Density-matrix bounds for H₂PCN as the C–N bond stretches, (6e, 6o)

The model geometry is Cs, with these bond lengths in Å: C–N 1.16; C–P 1.79; each P–H 1.38. Angles: N–C–P 180°, H1–P–C 97°, H1–P–H2 97°. From there C–N is set to r = 1, 1.16, 1.4, 1.7, 2, 2.3 and 2.9 Å, the pieces moving rigidly. At each point H is the Coulomb Hamiltonian of 6 electrons in the 6 natural orbitals of a ¹A′ CASSCF/cc-pVDZ solution, with 12 inner orbitals (10 a′, 2 a″) kept full. This finite model is defined by its integrals in double precision, and its lower bounds say nothing about the continuum.

Orbitals at 1.16 Å (Cs labels; main atomic weights):
1 (a′): σ(C–N); N 2p 55%, C 2p 24%
2 (a′): π(C–N); N 2p 54%, C 2p 46%
3 (a″): π(C–N); N 2p 51%, C 2p 48%
4 (a″): π*(C–N); C 2p 50%, N 2p 48%
5 (a′): π*(C–N); C 2p 51%, N 2p 46%
6 (a′): σ*(C–N); C 2s 35%, N 2p 24%, N 2s 18%

E(r) is H's lowest singlet eigenvalue, in millihartree (mEh) from −434.202 hartree. The correlation energy will mean its depth below the restricted Hartree–Fock solution of H that is reached from Φ, the closed-shell determinant of these orbitals with most weight in that state. How do the lower bounds hold up along this path, and do MP2 or coupled cluster fall below them?

Energy bounds are rounded outwards (lower ones down, upper ones up), and MP2, CCSD and CCSD(T) energies towards E. The bounds' gaps, and the percentages that follow, come from the printed numbers.

⟨H⟩ is linear in the one- and two-electron density matrices (the moments), so its minimum under conditions that every state obeys is a lower bound, here certified in interval arithmetic. The minimizing moments are called the optimum. With annihilators a, occupations n = a†a and their total N, ⟨B†B⟩ ≥ 0 for any linear combination B of monomials aa (D), a†a† (Q) or a†a (G). For aaa (T1) or a†aa (T2), the three-electron terms cancel in ⟨B†B + BB†⟩ ≥ 0. The moments are spin-invariant, and obey the sum rules ⟨X(N − 6)⟩ = ⟨XS_z⟩ = 0 for X = 1 or a†a.

Full CI gives the trial state Ψ (¹A′), which is numerically exact, so the gaps below are the lower bounds' own slack.
r | natural occupations | weight of Φ | correlation energy | E ≤
1 Å | 1.99 1.96 1.96 0.04 0.04 0.01 | 0.96 | 95.4 | −27.736
1.16 Å | 1.98 1.94 1.94 0.06 0.06 0.02 | 0.93 | 123 | −122.924
1.4 Å | 1.96 1.89 1.88 0.12 0.11 0.04 | 0.87 | 173 | −58.846
1.7 Å | 1.90 1.75 1.73 0.27 0.25 0.10 | 0.73 | 230 | 72.99
2 Å | 1.76 1.48 1.45 0.55 0.52 0.24 | 0.46 | 260 | 157.84
2.3 Å | 1.52 1.22 1.20 0.80 0.78 0.48 | 0.23 | 314 | 192.291
2.9 Å | 1.20 1.05 1.05 0.95 0.95 0.80 | 0.10 | 368 | 205.998

Lower bounds, with each gap as a share of the correlation energy:
r | DQ | DQG | DQG+T1 | DQG+T1+T2
1 Å | −428 (420%) | −30.22 (2.6%) | −29.529 (1.9%) | −28.109 (0.39%)
1.16 Å | −682 (455%) | −127.08 (3.4%) | −126.02 (2.5%) | −123.695 (0.63%)
1.4 Å | −919 (497%) | −67.54 (5.0%) | −65.18 (3.7%) | −60.764 (1.1%)
1.7 Å | −1181 (545%) | 56.89 (7.0%) | 62.45 (4.6%) | 68.85 (1.8%)
2 Å | −1407 (602%) | 140.58 (6.6%) | 148.97 (3.4%) | 153.80 (1.6%)
2.3 Å | −1597 (570%) | 180.79 (3.7%) | 188.52 (1.2%) | 190.972 (0.42%)
2.9 Å | −1859 (561%) | 203.75 (0.61%) | 205.890 (0.029%) | 205.961 (0.010%)
mean seconds | 0.07 | 0.1 | 0.2 | 0.9

Next is the DQG optimum, uncertified. An eigenvalue is the least value of a condition's mean square over B with coefficients of norm 1 (– if above −10⁻⁵).
r | DQG gap | largest difference from Ψ's occupations | T1 eigenvalue | T2 eigenvalue | gap closed by T1
1 Å | 2.484 | 0.0026 | −0.0011 | −0.0016 | 28%
1.16 Å | 4.156 | 0.0059 | −0.0014 | −0.0021 | 26%
1.4 Å | 8.694 | 0.017 | −0.0036 | −0.0080 | 27%
1.7 Å | 16.10 | 0.0064 | −0.021 | −0.034 | 35%
2 Å | 17.26 | 0.021 | −0.043 | −0.052 | 49%
2.3 Å | 11.501 | 0.075 | −0.074 | −0.080 | 67%
2.9 Å | 2.248 | 0.051 | −0.074 | −0.098 | 95%

At 1.16 Å, Ψ has the leading weights |222000⟩ 0.933, |211110⟩ 0.019, |220200⟩ 0.015 (digits are occupations of that point's natural orbitals, in order). The DQG optimum violates T1, for example on orbitals 1 [σ(C–N)], 5 [π*(C–N)] and 6 [σ*(C–N)]. Take B₁ = a₅↓a₅↑a₁↑ and B₂ = a₆↓a₆↑a₁↑ (braces are anticommutators).
rounded mean of | Ψ | DQG
{B₁†, B₁} = n₁↑n₅↑n₅↓ + (1−n₁↑)(1−n₅↑)(1−n₅↓) = 1 − n₁↑ − n₅↑ − n₅↓ + n₁↑n₅↑ + n₁↑n₅↓ + n₅↑n₅↓ | 0.0216 | 0.0227
{B₂†, B₂} = n₁↑n₆↑n₆↓ + (1−n₁↑)(1−n₆↑)(1−n₆↓) | 0.0006 | 0.0000
{B₁†, B₂} = [n₁↑ + (1−n₁↑)]a†₅↑a†₅↓a₆↓a₆↑ = a†₅↑a†₅↓a₆↓a₆↑ | 0.0024 | 0.0036
In the last column B₂ has a mean square of about zero, which by Cauchy–Schwarz leaves no room for such a cross term. For B = B₁ − 4B₂, ⟨B†B + BB†⟩ = 0.0227 + 16×0.0000 − 8×0.0036 = −0.0061, against 0.0120 in Ψ. Alone, this 2×2 block gives E ≥ −127.04, closing 1.0% of the gap.

That optimum also violates T2, for example on orbitals 1 [σ(C–N)], 2 [π(C–N)], 4, 5 [π*(C–N)] and 6 [σ*(C–N)]. Take B₁ = a†₄↓a₆↑a₁↑ and B₂ = a†₄↓a₅↑a₂↑.
rounded mean of | Ψ | DQG
{B₁†, B₁} = n₁↑(1−n₄↓)n₆↑ + (1−n₁↑)n₄↓(1−n₆↑) = n₄↓ − n₁↑n₄↓ + n₁↑n₆↑ − n₄↓n₆↑ | 0.0009 | 0.0003
{B₂†, B₂} = n₂↑(1−n₄↓)n₅↑ + (1−n₂↑)n₄↓(1−n₅↑) | 0.0010 | 0.0002
{B₁†, B₂} = [(1−n₄↓) + n₄↓]a†₁↑a†₆↑a₅↑a₂↑ = a†₁↑a†₆↑a₅↑a₂↑ | 0.0005 | 0.0007
In the last column the cross term's size exceeds the Cauchy–Schwarz limit √(0.0003×0.0002) = 0.0002. For B = B₁ − B₂, ⟨B†B + BB†⟩ = 0.0003 + 0.0002 − 2×0.0007 = −0.0009, against 0.0009 in Ψ. Alone, this 2×2 block gains next to nothing.

At 2 Å, where the DQG gap is largest in mEh, Ψ has the leading weights |222000⟩ 0.462, |220200⟩ 0.114, |211110⟩ 0.108. The DQG optimum violates T1, for example on orbitals 1 [σ(C–N)], 2, 3 [π(C–N)], 4 [π*(C–N)] and 6 [σ*(C–N)]. Take B₁ = a₄↑a₃↑a₂↑ and B₂ = a₆↑a₂↑a₁↑.
rounded mean of | Ψ | DQG
{B₁†, B₁} = n₂↑n₃↑n₄↑ + (1−n₂↑)(1−n₃↑)(1−n₄↑) = 1 − n₂↑ − n₃↑ − n₄↑ + n₂↑n₃↑ + n₂↑n₄↑ + n₃↑n₄↑ | 0.017 | 0.006
{B₂†, B₂} = n₁↑n₂↑n₆↑ + (1−n₁↑)(1−n₂↑)(1−n₆↑) | 0.017 | 0.002
{B₁†, B₂} = −[n₂↑ + (1−n₂↑)]a†₃↑a†₄↑a₆↑a₁↑ = −a†₃↑a†₄↑a₆↑a₁↑ | −0.006 | −0.016
In the last column the cross term's size exceeds the Cauchy–Schwarz limit √(0.006×0.002) = 0.003. For B = B₁ + B₂, ⟨B†B + BB†⟩ = 0.006 + 0.002 − 2×0.016 = −0.024, against 0.022 in Ψ. Alone, this 2×2 block gives E ≥ 141.15, closing 3.3% of the gap.

That optimum also violates T2, for example on orbitals 1 [σ(C–N)], 2, 3 [π(C–N)], 4, 5 [π*(C–N)] and 6 [σ*(C–N)]. Take B₁ = a†₅↓a₄↑a₁↑, B₂ = a†₂↓a₃↑a₁↑ and B₃ = a†₅↓a₆↑a₃↑.
rounded mean of | Ψ | DQG
{B₁†, B₁} = n₁↑n₄↑(1−n₅↓) + (1−n₁↑)(1−n₄↑)n₅↓ = n₅↓ + n₁↑n₄↑ − n₁↑n₅↓ − n₄↑n₅↓ | 0.154 | 0.212
{B₂†, B₂} = n₁↑(1−n₂↓)n₃↑ + (1−n₁↑)n₂↓(1−n₃↑) | 0.116 | 0.137
{B₃†, B₃} = n₃↑(1−n₅↓)n₆↑ + (1−n₃↑)n₅↓(1−n₆↑) | 0.089 | 0.036
{B₁†, B₂} = [n₁↑ + (1−n₁↑)]a†₂↓a†₄↑a₅↓a₃↑ = a†₂↓a†₄↑a₅↓a₃↑ | 0.046 | 0.089
{B₁†, B₃} = [(1−n₅↓) + n₅↓]a†₁↑a†₄↑a₆↑a₃↑ = a†₁↑a†₄↑a₆↑a₃↑ | 0.076 | 0.091
{B₂†, B₃} = −[n₃↑ + (1−n₃↑)]a†₁↑a†₅↓a₆↑a₂↓ = −a†₁↑a†₅↓a₆↑a₂↓ | 0.016 | −0.018
For B = B₁ − B₂ − 2B₃, the last column gives ⟨B†B + BB†⟩ = 0.212 + 0.137 + 4×0.036 − 2×0.089 − 4×0.091 − 4×0.018 = −0.121, against 0.294 in Ψ. Alone, this 3×3 block gives E ≥ 140.91, closing 1.9% of the gap.

At 2.9 Å, Ψ has the leading weights |211110⟩ 0.109, |222000⟩ 0.099, |121101⟩ 0.084. The DQG optimum violates T1, for example on orbitals 2 [π(C–N)] and 4, 5 [π*(C–N)]. Take B₁ = a₄↑a₂↓a₂↑ and B₂ = a₅↓a₅↑a₄↑.
rounded mean of | Ψ | DQG
{B₁†, B₁} = n₂↑n₂↓n₄↑ + (1−n₂↑)(1−n₂↓)(1−n₄↑) = 1 − n₂↑ − n₂↓ − n₄↑ + n₂↑n₂↓ + n₂↑n₄↑ + n₂↓n₄↑ | 0.335 | 0.478
{B₂†, B₂} = n₄↑n₅↑n₅↓ + (1−n₄↑)(1−n₅↑)(1−n₅↓) | 0.339 | 0.141
{B₁†, B₂} = [n₄↑ + (1−n₄↑)]a†₂↑a†₂↓a₅↓a₅↑ = a†₂↑a†₂↓a₅↓a₅↑ | −0.336 | −0.307
In the last column the cross term's size exceeds the Cauchy–Schwarz limit √(0.478×0.141) = 0.260. For B = B₁ + 2B₂, ⟨B†B + BB†⟩ = 0.478 + 4×0.141 − 4×0.307 = −0.186, against 0.347 in Ψ. Alone, this 2×2 block gives E ≥ 203.78, closing 1.3% of the gap.

MP2, CCSD (iterated from the CISD amplitudes) and CCSD(T) are floating-point values for the same H, on the restricted Hartree–Fock solution that Φ relaxes to. A value below a lower bound is marked with the first rung that shows it. A – means that the method was not run, the reference being too poor, or did not converge. Unmarked values lie above E.
r | HOMO–LUMO gap (hartree) | MP2 | CCSD | CCSD(T)
1 Å | 1.03 | −21.1 | −27.12 | −27.14
1.16 Å | 0.82 | −119.2 | −121.46 | −121.48
1.4 Å | 0.60 | −66.8 < DQG+T1 | −54.6 | −54.8
1.7 Å | 0.46 | 171.2 | 82.0 | 56.8 < DQG
2 Å | 0.38 | 336.9 | 180.3 | 54.3 < DQG
2.3 Å | 0.27 | 370.4 | 248.9 | 19.2 < DQG
2.9 Å | 0.19 | 424.5 | – | –
MP2 is below this H's exact energy at 1.4 Å, by at least −60.764 − (−66.8) = 6.036 mEh (3.5% of the correlation energy). CCSD(T) is below this H's exact energy at 1.7 Å, 2 Å and 2.3 Å, at 2.3 Å by at least 190.972 − 19.2 = 171.772 mEh (55% of the correlation energy).

One point's lower bound and another's upper bound enclose E(2.9 Å) − E(1.16 Å), which the trial energies put at 328.922.
conditions | at least | at most | width over that
DQG | 203.75 − (−122.924) = 326.674 | 205.998 − (−127.08) = 333.078 | 1.9%
DQG+T1 | 205.890 − (−122.924) = 328.814 | 205.998 − (−126.02) = 332.018 | 0.97%
DQG+T1+T2 | 205.961 − (−122.924) = 328.885 | 205.998 − (−123.695) = 329.693 | 0.25%
DQG proves that 1.16 Å is the lowest of these points in this orbital space, whereas DQ cannot rule out 1 Å, 1.4 Å, 1.7 Å, 2 Å, 2.3 Å or 2.9 Å.